Stability against breakup of d p d̄ μ⁻

Four point charges move in continuous three-dimensional space, with H = Σ pᵢ²/2mᵢ + Σᵢ<ⱼ qᵢqⱼ/rᵢⱼ and ħ = 1. Particles 1 to 4 are d, d̄, p, μ⁻, with charges +1, −1, +1, −1 and masses 17.75, 17.75, 8.88, 1 in muon masses, so that energies are in muonic hartree. Only Coulomb forces act, and nothing decays. E is the bottom of the spectrum, at zero total momentum. Labels such as 12 name groups of particles. Is there a bound state, and by how much?

All bounds are rounded outwards (lower ones down, upper ones up). Percentages come from the printed numbers and, except the first trial function's, are rounded down.

By the HVZ theorem the continuum starts at the lowest breakup into two fragments. A trial energy proves binding only against lower bounds on those. A fragment with no attraction counts as 0, and a pair with attraction −g/r and ν = 1/mᵢ + 1/mⱼ has −g²/(2ν). Triples are bounded below by a verified local energy (Barta) or by their pairs. Upper bounds come from Gaussians or from their own breakups. Rounded outwards:
12 (d d̄): g = 1, ν = 1/17.75 + 1/17.75, energy −4.4375
14 (d μ⁻): g = 1, ν = 1/17.75 + 1, energy [−0.473334, −0.473333]
23 (d̄ p): g = 1, ν = 1/17.75 + 1/8.88, energy [−2.959445, −2.959444]
34 (p μ⁻): g = 1, ν = 1/8.88 + 1, energy [−0.449393, −0.449392]
123 (d d̄ p): [−4.444320, −4.437500], not shown to be below its pair 12
124 (d d̄ μ⁻): [−4.444640, −4.437500], not shown to be below its pair 12
134 (d p μ⁻): [−0.514185, −0.512695], at least 8.3% below its pair 14
234 (d̄ p μ⁻): [−2.965200, −2.959444], not shown to be below its pair 23

The breakups are:
fragments | their charges | energy
12 + 34 | 0, 0 | [−4.886893, −4.886892]
124 + 3 | −1, +1 | [−4.444640, −4.437500]
123 + 4 | +1, −1 | [−4.444320, −4.437500]
14 + 23 | 0, 0 | [−3.432779, −3.432777]
234 + 1 | −1, +1 | [−2.965200, −2.959444]
134 + 2 | +1, −1 | [−0.514185, −0.512695]
13 + 24 | +2, −2 | 0
The lowest is 12 + 34.

A first trial function is exp(−Σ aᵢⱼrᵢⱼ²), with a₁₂ = 22, a₁₄ = 0.0050, a₂₃ = 0.067, a₃₄ = 0.22 and the rest zero. Its kinetic energy is (3/2)Σaν ≈ (3/2)(22 × 0.1127 + 0.0050 × 1.056 + 0.067 × 0.1690 + 0.22 × 1.113) ≈ 4.11. Each ⟨1/r⟩ is √(8/(πΩ)), where Ω is the pair's resistance in a network of conductances aᵢⱼ: Ω₁₂ = 0.04545, Ω₁₃ = 13.95, Ω₁₄ = 17.78, Ω₂₃ = 13.91, Ω₂₄ = 17.74, Ω₃₄ = 4.451. The potential energy is −7.485 + 0.4273 − 0.3784 − 0.4279 + 0.3789 − 0.7564 ≈ −8.24. The total, about −4.13, is 15% short of −4.886893.

Sums of such Gaussians, with every aᵢⱼ locally optimized as a random search adds terms, under a growing cap on their widths, give in ball arithmetic the upper bounds U. Margins are relative, and rounded down.
Gaussians | U | margin below −4.886893 | seconds
1 | −4.1461 | −15.2% | 0.1
3 | −4.7906 | −1.98% | 0.5
8 | −4.8759 | −0.225% | 1.4
20 | −4.886159 | −0.0151% | 3.0
60 | −4.886697 | −0.00402% | 6.1
200 | −4.886848 | −9.21×10⁻⁴% | 19

The best U stays 4.4×10⁻⁵ above the fragments' upper bound, with ⟨r₂₄⟩ = 58 in the last trial state. So no binding is found, though these bounds don't exclude it. A separate splitting of H into triples gives E ≥ −5.046, so the binding energy is at most 0.160.